Sums of squares for the gap of a qubit chain with a matrix-product ground state

On an infinite chain with the states |0⟩, |1⟩, Ω has amplitudes ⋯A(s₁)A(s₂)⋯, where
A(0) = [[1,2], [−2,−2]]
A(1) = [[2,2], [3,2]]
In H = Σhᵢ, each h projects 3 adjacent sites on the kernel of their density matrix in Ω. Bound the bulk gap Δ.

All bounds are rounded outwards (lower ones down, upper ones up). The percentage width comes from the printed bounds, as does the percentage after “at least”, which is rounded down.

The entries of A(s₁)A(s₂)A(s₃) give the 3-site states that occur in Ω:
(1,1): |000⟩ − 12|001⟩ − 4|010⟩ + 34|011⟩ − 2|100⟩ − 4|101⟩ − 6|110⟩ + 44|111⟩
(1,2): −2|000⟩ − 10|001⟩ + 4|010⟩ + 28|011⟩ − 4|100⟩ − 4|101⟩ + 4|110⟩ + 36|111⟩
(2,1): 2|000⟩ + 4|001⟩ + 6|010⟩ − 44|011⟩ − 5|100⟩ + 4|101⟩ − 8|110⟩ + 54|111⟩
(2,2): 4|000⟩ + 4|001⟩ − 4|010⟩ − 36|011⟩ − 6|100⟩ + 2|101⟩ + 4|110⟩ + 44|111⟩
They span 4 of 8 dimensions. Products of length 2 span all 2×2 matrices and 3 sites have exactly 4 zero-energy states. So on any longer stretch those differ only by their end indices, and Ω is the infinite chain's only one. The range of h is the orthogonal complement, spanned by these vectors:
4|001⟩ + |011⟩ − 4|100⟩ − |110⟩
4|000⟩ − 4|001⟩ + |010⟩ − |011⟩ − 4|100⟩ − 4|101⟩ − |110⟩ − |111⟩
4|000⟩ + 6|001⟩ + 2|010⟩ + |011⟩ + 6|100⟩ − 4|101⟩ + |110⟩ + |111⟩
10|000⟩ + 2|001⟩ + 3|010⟩ + 2|011⟩ − 2|100⟩ + 10|101⟩ + |110⟩

The transfer map E(X) = ΣA(s)XA(s)ᵀ is [[5,6,6,8], [4,2,2,0], [4,2,2,0], [13,10,10,8]] on X₁₁,X₁₂,X₂₁,X₂₂. From (x + 3)x²(x − 20) = 0 its top eigenvalue is λ = 20, with left eigenvector L = [[24,19], [19,16]] and right R = [[4,1], [1,6]]. The next in modulus is −3, so the correlation length is 0.527.

One site has density matrix [[1,−1], [−1,49]]/50. A single mode Σₓe^(ikx)(Oₓ − ⟨O⟩)Ω is orthogonal to Ω, so Δ is at most its energy f/S, where f and S are the Fourier sums over all x of ⟨O₀†HOₓ⟩ and of the connected Cₓ = ⟨O₀†Oₓ⟩. Cₓ and S come from unrounded values. Leaving out each O that repeats a bound:
O | ⟨O⟩ | C₀, C₁, C₂ | f | k | S | Δ ≤
|0⟩⟨0| | 1/50 | 49/2500, 6/625, 1/2500 | 0.03869 + 0.03706 cos k + 0.0009669 cos 2k | π | 57/42500 | 1.94
|0⟩⟨1| | −1/50 | 0.980, −19/10000, 0.00903 | 1.061 + 0.3481 cos k + 0.004048 cos 2k | π | 1.005 | 0.714
|1⟩⟨0| | −1/50 | 49/2500, −19/10000, 0.00903 | 0.0207 + 0.00556 cos k + 0.0169 cos 2k | π | 0.0446 | 0.719
Optimizing a plane wave of one tensor B that replaces the A's on 1, 2, 3, 4, 5, 6 sites (4, 8, 16, 32, 64, 128 parameters, 0.08 s) gives Δ ≤ 0.702478, 0.702477, 0.702477, 0.702477, 0.702477, 0.702477 at k = π.

A short certificate, checked exactly, is M = 0.5{h₁,h₂} + 0.5{h₂,h₃} + {h₁,h₃} + 0.08h₁ + 0.15h₂ + 0.09h₃ ≥ 0, with h² = h. The anticommutators have total weight 1 at each distance up to 2, as in H², and farther terms commute and have products ≥ 0. So the translates of M add up to at most H² − 0.68H, and Δ ≥ 0.68.

Lower bounds. Let εₘ be the least nonzero level of m consecutive terms with open ends. Terms more than 2 apart commute, so their products are ≥ 0, and ‖h‖ ≤ 1. Squaring the block and adding its translates, as Knabe did, then gives Δ ≥ (mεₘ − 2²)/(m − 2). Gosset and Mozgunov's weights j(m + 1 − j) on the terms give (16/13)(ε₇ − 31/48) at m = 7. More flexibly, a semidefinite program makes Σᵢⱼhᵢhⱼ/(m − |i − j|) − γΣhᵢ/m + Y⊗1 − 1⊗Y ≥ 0 on the block, where Y acts on the excited states of m − 1 terms, within each class of strings that they connect. Over all translates Y cancels and only distant products are missing, so H² ≥ γH and Δ ≥ γ.
m | largest matrix | εₘ ≥ | Knabe | Gosset–Mozgunov | unknowns in Y | γ | seconds
3 | 32 | 0.7754 | none | none | 78 | 0.702430 | 0.02
4 | 64 | 0.7507 | none | none | 406 | 0.702476 | 0.1
5 | 128 | 0.7368 | none | none | – | not run | <0.01
6 | 256 | 0.7282 | 0.0923 | none | – | not run | 0.04
7 | 512 | 0.7224 | 0.211 | 0.0942 | – | not run | 0.2

What mattered at m = 4. Each version of that inequality is limited by a worst block state (uncertified), whose products at distance 0, 1, … add up to about the best γ, in units of its energy. With Y = 0 it has 15, 35, 35, 15% of its energy on successive terms, whereas Y forces equal shares.
version | products by distance | γ
Y = 0 | 1.000, −0.334, 0.003, ≈0 | 0.669
no products beyond distance 2 | 1.000, −0.301, 0.004 | 0.702475
full | 1.000, −0.301, 0.004, ≈0 | 0.702476

So 0.702476 ≤ Δ ≤ 0.702477, a width of under 0.001% of the upper bound. The level ε₇ exceeds Δ by at least 2.8%. A ring of 14 sites has gap 0.702477 (uncertified).